Weighted clusters for the spin-1/2 Heisenberg model on an eight-coordinated hexagonal net, J = (1, 0.5)

Spins 1/2 sit on an infinite eight-coordinated hexagonal net. Its 3D cell has six sites (A1 to A6), and A4(−1,0,0) is A4 shifted by (−1,0,0) cells. Each cell's 24 bonds form two symmetry classes:
class 1, J₁ = 1: A1–A4, A1–A4(−1,0,0), A1–A6, A1–A6(−1,−1,0), A2–A3, A2–A3(0,1,0), A2–A5, A2–A5(1,1,0), A3–A5, A3–A5(1,0,0), A4–A6, A4–A6(0,−1,0) (making sheets)
class 2, J₂ = 0.5: A1–A2, A1–A2(−1,−1,−1), A1–A3, A1–A3(−1,0,−1), A2–A4, A2–A4(0,1,1), A3–A6, A3–A6(0,−1,1), A4–A5, A4–A5(1,0,−1), A5–A6, A5–A6(−1,−1,1) (making a connected net)
H = Σ J Sᵢ·Sⱼ counts each bond once, with ħ = 1. Bound the ground-state energy per site, e.

Bounds are rounded outwards (lower ones down, upper ones up), and a tiny safety margin can shift even round values. Gaps and percentages come from the printed numbers.

Let c₁, c₂ be the means of ⟨S·S⟩ over each class. Then e = 2c₁ + c₂. Adding angular momenta shows 3c₁ ≥ −3/4 on a triangle (A1, A4, A6) and c₁ + 2c₂ ≥ −3/4 on a triangle (A1, A2, A3). Multiplying by 0.5 and 0.5 and summing gives e ≥ −0.7500.

Any state bounds e from above. These repeat a unit along the given cell vectors, perhaps with commuting or disjoint gates on top, so that interval arithmetic can evaluate them on the infinite lattice.
optimized unit | repeated by | e ≤
six unentangled spins | (1,0,0) (0,1,0) (0,0,1) | −0.375 + 10⁻⁶
six spins with 24 commuting gates exp(−iθSᶻSᶻ), one a bond, in local axes | (1,0,0) (0,1,0) (0,0,1) | −0.4836
one 12-site cluster | (1,1,−1) (1,0,0) (0,1,1) | −0.4517
one 12-site cluster joined by four 3-site gates | (1,1,−1) (1,0,0) (0,1,1) | −0.4888

For Anderson's cluster bound, spread one cell's total couplings, 12 for c₁ and 6 for c₂, over the matching terms in a cluster, to make an operator W. Averaged over its symmetry copies, ⟨W⟩ = 6e in the ground state, so e ≥ λ/6 for its lowest eigenvalue λ. The weights can be tuned, and other terms added with weights that cancel over equivalent places, since neither changes that average. These are six of 50 clusters tried with tuned weights, each the best trade-off of bound and simplicity in its size range, except IV, picked as a weaker contrast:
I, a triangle with two of its 15 neighbours: A1, A2, A3, A4(−1,0,0), A6(−1,−1,0)
II, a triangle with five of its 15 neighbours: A1, A2, A3, A5, A4, A6, A4(−1,0,0), A6(−1,−1,0)
III, A1 with its eight neighbours and two further sites: A1, A4, A6, A4(−1,0,0), A6(−1,−1,0), A5, A5(0,0,−1), A2, A3, A3(−1,0,−1), A2(−1,−1,−1)
IV, A1 with four of its eight neighbours and six further sites: A1, A4, A6, A4(−1,0,0), A6(−1,−1,0), A5, A5(0,0,−1), A4(0,1,0), A6(−1,0,0), A6(0,−1,0), A4(−1,−1,0)
V, A1 with its eight neighbours and four further sites: A1, A4, A6, A4(−1,0,0), A6(−1,−1,0), A2, A3, A3(−1,0,−1), A2(−1,−1,−1), A4(0,1,0), A6(−1,0,0), A6(0,−1,0), A4(−1,−1,0)
VI, A1 with its eight neighbours and six further sites: A1, A4, A6, A4(−1,0,0), A6(−1,−1,0), A5, A5(0,0,−1), A2, A3, A3(−1,0,−1), A2(−1,−1,−1), A2(0,0,−1), A3(−1,0,0), A3(0,0,−1), A2(−1,−1,0)

The table has certified lower bounds on e, with the number of free weights in brackets. The gap is from a row's best bound to the best trial state's energy, relative to that energy's magnitude, 0.4888.
cluster | sites | bonds by class | equal weights | tuned weights | added pair terms | added four-site terms | gap | seconds
I | 5 | 4+2 | −0.7501 | −0.7501 (2) | none free | none free | 53% | <0.1
II | 8 | 9+6 | −0.7501 | −0.6487 (7) | −0.6481 (8) | −0.6317 (28) | 29% | 0.3
III | 11 | 12+12 | −0.6803 | −0.6042 (5) | −0.6041 (6) | −0.5852 (23) | 20% | 1
IV | 11 | 10+4 | −0.9643 | −0.7264 (2) | −0.7130 (6) | −0.7115 (13) | 46% | 0.6
V | 13 | 12+8 | −0.9107 | −0.6047 (4) | −0.6045 (8) | not run | 24% | 2
VI | 15 | 18+12 | −0.6909 | −0.6021 (7) | −0.5859 (18) | not run | 20% | 17
On III, tuned weights close 40% of the gap from −0.6803, added pair terms 0.052% and added four-site terms 9.9%. The 8 sites of II beat the 11 of IV by 0.0798.

Number the sites of III from 1 to 11. Each row's terms share its weight evenly.
for | terms | equal weight | mean in a ground state of that W | tuned weight
c₁ | 1–2, 1–3, 1–4, 1–5 | 4 | −0.154 | 8.15
c₁ | 2–3, 4–5 | 2 | −0.372 | 2.09
c₁ | 6–8, 6–9, 7–10, 7–11 | 4 | −0.309 | 0.35
c₁ | 8–9, 10–11 | 2 | −0.128 | 1.41
c₂ | 1–8, 1–9, 1–10, 1–11 | 2 | −0.192 | 5.89
c₂ | 2–6, 3–6, 4–7, 5–7 | 2 | −0.184 | −0.04
c₂ | 2–8, 3–9, 4–11, 5–10 | 2 | −0.239 | 0.15
Equal weights let c₁ be −0.372 on 2–3 but −0.128 on the equivalent 8–9. Tuning gives these two terms the weights 1.0 and 0.71, and both means become −0.215 in a mixture of the tuned W's lowest states. For total Sᶻ = 1/2, 3/2, 5/2, 7/2, 9/2, W's lowest levels are −3.6263, −3.6263, −3.6079, −3.5257, −3.4244, and no other sector goes below the least of them. With these rounded weights, interval Cholesky factorization proves W ≥ −3.6263, so e ≥ −0.6044. The table's −0.6042 comes from a separate certificate, with the weights tuned to seven decimals.

The best lower bound is the table's entry for III with added four-site terms, whose certificate isn't printed. So −0.5852 ≤ e ≤ −0.4888, which is 0.1138 to 0.2102 below the unentangled state's −0.375. Diagonalizing 18 sites with periods (2,1,0) (1,2,0) (0,0,1) gives an uncertified −0.5591.
uncertified mean | optimum of cluster III | best trial state | difference × coefficient in e
c₁ | −0.2181 | −0.1872 | 0.0618
c₂ | −0.1490 | −0.1144 | 0.0346
The last column adds up to 0.0964, which is cluster III's gap.

Retuning cluster III, without added terms, at other values of J₂ gives these bounds, beside its uncertified means:
J₂ | e ≥ | c₁ | c₂
−0.1 | −0.5086 | −0.25 | 0.06
0.1 | −0.5077 | −0.25 | −0.06
0.3 | −0.5440 | −0.24 | −0.12
0.7 | −0.6801 | −0.20 | −0.20
0.9 | −0.7601 | −0.20 | −0.20
1.3 | −0.9201 | −0.20 | −0.20
Used as a trial state at another J₂, the original ground state has energy e + (2c₂)(J₂ − 0.5), which can't be below that row's bound. Since e ≤ −0.4888, J₂ = 1.3 gives c₂ ≥ (−0.9201 + 0.4888)/1.6 ≥ −0.270 and J₂ = −0.1 gives c₂ ≤ (−0.5086 + 0.4888)/(−1.2) ≤ 0.017.